The mixture A₂₀B₆ in a one-dimensional trap, with contact forces

20 bosons A of mass 1 and six bosons B of mass 1 move in ℝ, each with p²/2m + ½mx² (ħ = ω = 1). A pair at distance r has V = 0 for AA, V = −0.3δ(r) for AB and V = 0.1δ(r) for BB. E is the ground-state energy.

Bounds, including those on the pairs' levels, are rounded outwards (lower ones down, upper ones up). The gap and percentages come from the printed numbers.

The total mass is 20 + 6 = 26. Post's identity makes H − 1/2 a sum of pair terms ½wp² + ½kr² + V, with k = mm′/26 and w = (m + m′)²/(26mm′). For gδ(r) the lowest level is η√(wk), where 2Γ(¾ − η/2)/Γ(¼ − η/2) = −γ and γ = g/(w³k)^¼.
pair | number | k | w | √(wk) | γ | η | level ≥
AA | 190 | 1/26 | 2/13 | 0.07692 | 0 | 0.5000 | 0.0384
AB | 120 | 1/26 | 2/13 | 0.07692 | −2.7577 | −3.7705 | −0.2901
BB | 15 | 1/26 | 2/13 | 0.07692 | 0.9192 | 0.8708 | 0.0669
So E ≥ 0.5 + 190 × 0.0384 − 120 × 0.2901 + 15 × 0.0669 = −26.0125.

The internal kinetic energy of A₂₀ and B₆ can be reshared, since any normalized mix of pᵢ − P/N, pⱼ − P′/N′ and two species' relative momentum is conjugate to r, with P and P′ their total momenta. A share s from N bosons of total mass M gives like pairs w = 4s/M, and n unlike pairs √w = Σ√(s(N − 1)²/Mn) + √((M + M′)²/26MM′n). A gives 0.115 (was 10/13) to AA and 0.885 (was 3/13) to AB; B gives 0.963 (was 10/13) to AB and 0.037 (was 3/13) to BB (50 ms to optimize).
pair | w, rounded down | √(wk) | γ | η | level ≥
AA | 0.115 × 1/5 ≥ 0.023000 | 0.02974 | 0 | 0.5000 | 0.0148
AB | [√(0.885 × 361/2400) + √(0.963 × 5/144) + √(13/7200)]² ≥ 0.34834 | 0.11575 | −1.49404 | −1.02325 | −0.1185
BB | 0.037 × 2/3 ≥ 0.024666 | 0.03080 | 3.628 | 1.2325 | 0.0379
Now E ≥ 0.5 + 190 × 0.0148 − 120 × 0.1185 + 15 × 0.0379 = −10.3395.

From above take exp(−½Σar²), with a = 0.0544 for AA, 0.135 for AB and 0.0362 for BB. A pair has ⟨r²⟩ = (1/2)R and ⟨δ⟩ = 1/√(πR), where R is its resistance in a network of conductances a. Modes within A have stiffness 20 × 0.0544 + 6 × 0.135 = 1.898 and within B have stiffness 20 × 0.135 + 6 × 0.0362 = 2.9172. Energies are rounded up.
pair | R | (1/4)a(1/m + 1/m′) | (1/4)kR | ⟨V⟩ | all such pairs
AA | 2/1.898 ≈ 1.054 | 0.0272 | 0.0102 | 0 | 7.1060
AB | (19/20)/1.898 + (5/6)/2.9172 + 1/16.20 ≈ 0.8479 | 0.0675 | 0.0082 | −0.1838 | −12.9720
BB | 2/2.9172 ≈ 0.6856 | 0.0181 | 0.0066 | 0.0682 | 1.3935
With the centre of mass, E ≤ −3.9725.

So −10.3395 ≤ E ≤ −3.9725. The gap 6.3670 is 28% of the trial state's Σ|⟨V⟩| = 23.1, and resharing closed 71% of Post's. Gaussians of the unrounded widths overshoot the reshared levels by totals of 0.1628 for AA, 5.4726 for AB and 0.6884 for BB, leaving 0.0432 for the trial state's extra kinetic energy and rounding. Attraction wins, as E is below the free 13. Without the trap this state has internal energy −7.493 or less, so some of the atoms bind by themselves.

Changing only AB gives:
V for AB | A's share to AB | Post | reshared | upper
0.3δ(r) | 0.38 | 19.575 | 19.800 | 25.232
−0.15δ(r) | 0.64 | 0.987 | 3.728 | 5.782
−0.6δ(r) | 0.987 | −131.529 | −55.238 | −32.754